Six spin-½ electrons on Haldane's sphere at 2l = 11 with Coulomb repulsion, total spin 0

N = 6 spin-½ electrons share the 12 orbitals of one Landau level on a sphere, a finite shell with l = 11/2. That is one flux quantum below the value 2l = (5/2) N − 3 of Halperin's singlet ν = 2/5 state. With n_m the number of pairs of angular momentum 2l − m (spin triplets for odd m, singlets otherwise), and Haldane's pseudopotentials V_m as coefficients,
H = 0.9602 n₀ + 0.4908 n₁ + 0.3766 n₂ + 0.3215 n₃ + 0.2885 n₄ + 0.2667 n₅ + 0.2515 n₆ + 0.2406 n₇ + 0.2328 n₈ + 0.2275 n₉ + 0.2241 n₁₀ + 0.2225 n₁₁.
These are the rounded values for 1/r (in units of e²/εℓ) in the n = 0 Landau level, with r the chord in magnetic lengths ℓ and radius √(11/2). There is no neutralizing background. Bound the lowest energy E with total spin S = 0.

Bounds are rounded outwards (lower ones down, upper ones up), and the certificate's constant down. Gaps come from the printed numbers.

The 12 numbers n_m ≥ 0 sum to 15, of which S(S + 1)/2 + 3N(N − 2)/8 = 9 are triplets. Spread evenly over the pair states they give 6.076, the mean energy of all 15,730 states with S = S_z = 0. The best S = 0 vector in 2,456 occupation states (0.5 s) gives E ≤ 4.674. Gaps to the upper bound are given as shares of the 1.402 gained below that mean.

Minimizing ⟨H⟩ over mean n_m, under conditions that every state obeys, bounds E from below. The rank-k density multipole has the square G_k = 6 + 2 Σ R_k(m) n_m ≥ 0, where the 6j symbol in R_k(m) = 12(−1)^m{11/2 11/2 11−m; 11/2 11/2 k} makes it a polynomial in x = (11 − m)(12 − m)/71.5 − 1: R₁ = x, R₂ = (429 x² + 6 x − 143)/280. The spin density gives G′_k = 18 + 2 (Σ_triplet − 3 Σ_singlet) R_k n_m ≥ 0.
With G₁ alone, the minimum 4.394 has n₃ = 4.8, n₄ = 6 and n₅ = 4.2, where R₁ ≈ 0.007, −0.217, −0.413 and G₁ = 0.
With G₁ and G₂ alone, the minimum 4.531 has n₂ ≈ 1.21, n₃ = 9, n₄ ≈ 1.70 and n₁₀ ≈ 3.09, where R₂ ≈ −0.403, −0.510, −0.443, 0.916 and G₁ = G₂ = 0.
With G₁, …, G₈ alone, the minimum 4.534 has n₂ ≈ 1.40, n₃ ≈ 8.56, n₄ ≈ 1.92, n₉ ≈ 0.441 and n₁₀ ≈ 2.68, where R₇ ≈ 0.223, −0.394, 0.232, 0.443, −0.217 and G₁ = G₂ = G₇ = 0.
Each row gives the bound, and the multipole that its minimum violates most (relative to its constant term), both from unrounded n_m.
conditions | E ≥ | gap | worst multipole | time
G_k, k ≤ 1 | 4.394 | 20% | G₂ = −6.4 | 1 ms
G_k, k ≤ 2 | 4.531 | 10% | G₇ = −1.1 | 2 ms
G_k, k ≤ 3 | 4.531 | 10% | G₇ = −1.1 | 2 ms
G_k, k ≤ 4 | 4.531 | 10% | G₇ = −1.1 | 2 ms
G_k, k ≤ 5 | 4.531 | 10% | G₇ = −1.1 | 2 ms
G_k, k ≤ 6 | 4.531 | 10% | G₇ = −1.1 | 3 ms
G_k, k ≤ 8 | 4.534 | 10% | all ≥ 0 | 4 ms
all G_k, G′_k | 4.534 | 10% | all ≥ 0 | 8 ms
Onsager's choice, subtracting the potential's own multipole expansion, gives 3.706 (gap 69%).

A rounded certificate for the full linear program subtracts
0.09 G₁ + 0.027 G₂ + 0.002 G₇ − 0.001 (triplets − 9)
from H, leaving the constant −0.72300 and pair energies ≥ 0.35038. So E ≥ 15·0.35038 − 0.72300 ≥ 4.532. The best trial state's excess of 0.142 over that sits, by unrounded values, in n₁ (45%), G₂ (24%), G₇ (7%), n₇ (6%), n₅ (6%) and n₆ (5%), with the other 7% in smaller terms. The unrounded certificate, which isn't printed, proves the stronger 4.534.

For cubic O, O†O + OO† has no three-body part, so it constrains the n_m too. Its positivity for O = a†a†a† (T1: 28 blocks up to 4×4, 60 ms) leaves the bound as it is. Adding O = a†a†a (T2: 33 blocks up to 12×12, 0.2 s) gives 4.576 (gap 7.0%). In all, 4.576 ≤ E ≤ 4.674, with the lower bound from the run with T2, whose own certificate isn't printed.

The mean n_m for m ≤ 9 at each optimum, and the structure factor from all the unrounded n_m (uncertified):
m | x | spread evenly | linear program | + T1, T2 | best trial
0 | 0.85 | 1.77 | 0 | 0.00 | 0.0009
1 | 0.54 | 2.86 | 0 | 0.00 | 1.33
2 | 0.26 | 1.46 | 1.40 | 3.71 | 2.39
3 | 0.01 | 2.32 | 8.56 | 4.94 | 3.50
4 | −0.22 | 1.15 | 1.92 | 1.18 | 1.93
5 | −0.41 | 1.77 | 0 | 1.34 | 1.77
6 | −0.58 | 0.85 | 0 | 0.33 | 0.97
7 | −0.72 | 1.23 | 0 | 1.14 | 1.19
8 | −0.83 | 0.54 | 0 | 0.44 | 0.50
9 | −0.92 | 0.68 | 0.44 | 1.24 | 0.95
G_k/6 for k = 1, …, 11, linear program: 0, 0, 0.04, 3.01, 0.95, 0.57, 0, 0.52, 1.21, 0.51, 1.67.
+ T1, T2: 0.00, 0.08, 0.41, 1.86, 1.52, 1.03, 0.78, 0.78, 0.85, 0.87, 0.71.
Best trial: 0.01, 0.21, 0.75, 1.32, 1.07, 0.94, 0.87, 0.91, 0.93, 0.94, 0.78.

The same conditions, spin by spin:
S | E ≥ | E ≤
0 | 4.576 | 4.674
1 | 4.580 | 4.661
2 | 4.594 | 4.672
3 | 4.637 | 4.673
No spin is excluded for the ground state. A Zeeman term −B S_z forces S = 3 when B > 0.079.